Ground-state energy of soft matter in 4 dimensions with the dome-shaped repulsion max(0, 1 − (r/1.7)²)²

Identical classical particles lie in 4 dimensions at mean density 1, with the pair energy v(r) = max(0, 1 − (r/1.7)²)². They may coincide. Bound e₀, the infimum of the energy per particle e over all periodic configurations, with any cell and any number of particles in it.

Bounds are rounded outwards (lower ones down, upper ones up) after allowing for numerical error, which can move even a round value. Unless stated otherwise, gaps come from the printed bounds.

Poisson summation gives, for any smooth and rapidly falling radial h,
e = [ĥ(0) − h(0)]/2 + ½ Σ n (v − h)(r) + ½ Σ m ĥ(k),
where n is the mean number of partners at distance r, m ≥ 0 is the Bragg intensity at |k| > 0 (1 for each reciprocal vector of a lattice), and transforms use exp(−2πik·x). The first term is Cohn and Kumar's bound if h ≤ v and ĥ ≥ 0. Numerically v̂(0) = 6.869, and v̂ dips to −0.11 at k = 0.82, so h = v isn't allowed. The D₄ crystal has its first Bragg shell at 1.189, and putting that at the dip would take (1.189/0.82)⁴ = 4.4 particles per site.

The best trial crystal from a wider scan, and four of its rivals, with each pair on a site costing v(0) = 1. Both v and e use the unrounded r, and e covers all shells, with the tail bounded.
crystal | per site | first three r (n) on other sites | v(r) | e, at most
D₄ | 4 | 1.682 (96), 2.378 (96), 2.913 (384) | 0.000454, 0, 0 | 1.522
A₄ | 4 | 1.636 (80), 2.313 (120), 2.833 (240) | 0.00554, 0, 0 | 1.722
D₄ | 3 | 1.565 (72), 2.213 (72), 2.711 (288) | 0.0232, 0, 0 | 1.837
D₄ | 5 | 1.778 (120), 2.515 (120), 3.08 (480) | 0, 0, 0 | 2.001
A₄ | 5 | 1.729 (100), 2.446 (150), 2.995 (300) | 0, 0, 0 | 2.001
Thick alternating slabs of two crystals do better: D₄ with 4 per site (volume 0.97 per particle, e ≤ 1.5626) and D₄ with 3 per site (volume 1.23 per particle, e ≤ 1.1296). The lever rule gives them 23/26 and 3/26 of the particles, so e₀ ≤ 1.513.

A certificate of degree 3. With x = 0.5πr² and y = πk²/0.5, the transform takes x, x², x³ times e⁻ˣ to 2 − y, 6 − 6y + y², 24 − 36y + 12y² − y³ times 0.5^(−2) e⁻ʸ. So
h = (0.9985 + 0.1137x + 0.09695x² − 0.03885x³) e⁻ˣ has
ĥ = 0.5^(−2) (0.8752 + 0.7032y − 0.36925y² + 0.03885y³) e⁻ʸ.
Interval arithmetic proves h ≤ v and ĥ ≥ 0. It's nearly tight at r = 0 (v = 1.000, h = 0.9985), r = 1.67 (v = 0.001224, h = 0.001138) and k = 0.91 (ĥ = 0.00022). With ĥ(0) = 3.5008 it gives e₀ ≥ 1.25.

Higher degrees, verified in the same way, with the best of five widths. Gaps are relative to the upper bound. The shells (uncertified) are the first with a weight over 0.001 in the relaxed optimum, the cheapest n, m ≥ 0 that obey Poisson's formula to that degree. No configuration need have them.
degree | x/πr² | r (n) | k (m) | lower bound | gap | seconds (for that width)
3 | 0.5 | 0 (2.36), 1.666 (104) | 0.91 (31.3) | 1.259 | 17% | 0.04
7 | 0.5 | 0 (2.62), 1.665 (97.5), 2.676 (369) | 0.875 (26.9), 1.408 (103) | 1.393 | 7.9% | 0.07
15 | 0.5 | 0 (2.65), 1.665 (96.7), 2.617 (282) | 0.871 (26.5), 1.369 (77.2) | 1.409 | 6.9% | 0.09
27 | 0.5 | 0 (2.66), 1.665 (96.6), 2.614 (277) | 0.871 (26.4), 1.367 (75.8) | 1.410 | 6.8% | 0.1
41 | 1.2 | 0 (2.66), 1.665 (96.6), 2.614 (277) | 0.871 (26.4), 1.367 (75.7) | 1.410 | 6.8% | 0.2
So 1.410 ≤ e₀ ≤ 1.513.

The gap, from unrounded values, shell by shell in the best trial state (within a slab, m is multiplied by its density):
crystal, per site | shell | n or m | share of gap
D₄, 4 | r = 0 | 3 | under 0.1%
D₄, 4 | r = 1.669 | 96 | 0.8%
D₄, 4 | k = 0.847 | 24.7 | 10.6%
D₄, 4 | k = 1.198 | 24.7 | 31.5%
D₄, 3 | r = 0 | 2 | under 0.1%
D₄, 3 | r = 1.648 | 72 | 1.1%
D₄, 3 | k = 0.858 | 19.5 | 0.3%
D₄, 3 | k = 1.213 | 19.5 | 2.6%
The density difference between the slabs, which is intensity near k = 0, supplies 10.8%. Farther shells supply 42.3%.

The last h also proves e₀ ≥ 1.91ρ − 0.5 at every density ρ. If no two particles are closer than r₀, h ≤ v is only needed beyond it, and degree 41 gives e ≥ 1.451 for r₀ = 0.2, e ≥ 1.511 for r₀ = 0.3 and e ≥ 1.851 for r₀ = 0.5. So no configuration that keeps all particles 0.5 apart can reach e₀.